Two electrons in He₅⁸⁺, with neighbouring nuclei 0.4 bohr apart

Nuclei of charges 2, 2, 2, 2 and 2 are fixed with the last four 0.4 bohr from the first, along ±x and ±y. In atomic units and in the continuum, an electron has h = −∇²/2 − Σ Zₖ/rₖ. Bound the lowest level E of H = h₁ + h₂ + 1/r₁₂.

Final and intermediate bounds are rounded outwards (lower ones down, upper ones up). Gaps come from the printed bounds.

1. The united atom. Sharing the kinetic energy and the repulsion as 1/5, 1/5, 1/5, 1/5, 1/5 makes H an average of ions of charge 10. Their bare ground state has ⟨r₁₂⟩ = 7/32, so Bazley's projection gives E ≥ −100 + min(32/7, 75/2) = −668/7 ≥ −95.43.

2. The two lowest levels e₁ and e₂ of h. With K = (κ² − ∇²)/2, each 1/rₖ is K/κ on e^(−κrₖ) and at most K/(2κ) on its K-orthogonal complement (Coulomb Sturmians). In K's inner product their normalized overlap is S = (1 + κd)e^(−κd) at distance d. So h's nth level is at least −κ²/2 if Σ Zₖ + λₙ ≤ 2κ, where λₙ is the nth largest eigenvalue of SₖₗZₗ.
At κ = 6.66, S is at most 0.2553 (d = 0.4), 0.1102 (d = 0.4√2) and 0.0308 (d = 0.8), and λ₁ is at most the largest row sum with the weights 1, 0.64, 0.64, 0.64, 0.64:
nucleus 1: 2 + 5.12·0.2553 ≤ 3.308
nuclei 2, 3, 4 and 5: 2 + (2·0.2553 + 2.56·0.1102 + 1.28·0.0308)/0.64 ≤ 3.301
As 10 + 3.308 ≤ 2·6.66, e₁ ≥ −6.66²/2 ≥ −22.18.
At κ = 6.27, S, rounded up by less than 0.001, is 0.286, 0.132 and 0.040, and by interlacing λ₂ is at most the largest absolute row sum after subtracting 0.285 from every S:
nucleus 1: 2·0.715 + 8·0.001 = 1.438
nuclei 2, 3, 4 and 5: 2·0.715 + 2·0.001 + 4·0.154 + 2·0.246 = 2.54
As 10 + 2.54 ≤ 2·6.27, e₂ ≥ −19.66. Without repulsion, E ≥ −2·22.18 = −44.36.

3. Projecting on the unknown orbital. With Δ = e₂ − e₁, the dipole sum rule limits each coordinate's variance in h's ground state to 1/(2Δ), so ⟨r₁₂⟩ ≤ √(3/Δ) for two electrons in it. Bazley's bound 2e₁ + min(√(Δ/3), Δ) rises with both levels, so their lower bounds may stand in.
E ≥ −2·22.18 + min(√(2.52/3), 2.52) ≥ −43.45.

4. A trial state. Put both electrons in (1 + s)e^(−s) at nucleus 1, with s = 5.3r. Its kinetic energy is (3/14)·5.3², its self-repulsion is (5373/12544)·5.3, and its potential is 5.3·v(s), with v = 1/s − (1/s + 19/14 + 5s/7 + s²/7)e^(−2s).
Charge 2 at the centre: v = 9/14.
Charge 8 at distance 0.4: s = 2.12 and v ≥ 0.41428.
So E ≤ (3/7)·5.3² − 10.6·(2·(9/14) + 8·0.41428) + (5373/12544)·5.3 ≤ −34.45.

Result: −43.45 ≤ E ≤ −34.45. Relative to the trial state's total binding, 34.45, the gaps are 177% (united atom), 28.8% (no repulsion) and 26.1% (sum rule). A Gaussian basis gives e₁ ≈ −18.78 and e₂ ≈ −11.34 (uncertified), with which step 3 would give −35.99.

Second case. Nuclei of charges 2, 2, 2, 2 and 2 are fixed with the last four 0.8 bohr from the first, along ±x and ±y.

1. The united atom. As in the last case.

2. The two lowest levels e₁ and e₂ of h.
At κ = 6.10, S is at most 0.0447 (d = 0.8), 0.0080 (d = 0.8√2) and 0.0007 (d = 1.6), and λ₁ is at most the largest row sum with the weights 1, 0.55, 0.55, 0.55, 0.55:
nucleus 1: 2 + 4.4·0.0447 ≤ 2.197
nuclei 2, 3, 4 and 5: 2 + (2·0.0447 + 2.2·0.0080 + 1.1·0.0007)/0.55 ≤ 2.196
As 10 + 2.197 ≤ 2·6.10, e₁ ≥ −6.10²/2 ≥ −18.61.
At κ = 6.02, S, rounded up by less than 0.001, is 0.048, 0.009 and 0.001, and by interlacing λ₂ is at most the largest absolute row sum after removing nucleus 1:
nuclei 2, 3, 4 and 5: 2 + 4·0.009 + 2·0.001 = 2.038
As 10 + 2.038 ≤ 2·6.02, e₂ ≥ −18.13. Without repulsion, E ≥ −2·18.61 = −37.22.

3. Projecting on the unknown orbital.
E ≥ −2·18.61 + min(√(0.48/3), 0.48) = −36.82.

4. A trial state. Put both electrons in (1 + s)e^(−s) at nucleus 1, with s = 3.6r. Its kinetic energy is (3/14)·3.6², its self-repulsion is (5373/12544)·3.6, and its potential is 3.6·v(s), with v = 1/s − (1/s + 19/14 + 5s/7 + s²/7)e^(−2s).
Charge 2 at the centre: v = 9/14.
Charge 8 at distance 0.8: s = 2.88 and v ≥ 0.33163.
So E ≤ (3/7)·3.6² − 7.2·(2·(9/14) + 8·0.33163) + (5373/12544)·3.6 ≤ −21.26.

Result: −36.82 ≤ E ≤ −21.26. Relative to the trial state's total binding, 21.26, the gaps are 349% (united atom), 75.1% (no repulsion) and 73.2% (sum rule). A Gaussian basis gives e₁ ≈ −11.72 and e₂ ≈ −8.63 (uncertified), with which step 3 would give −22.43.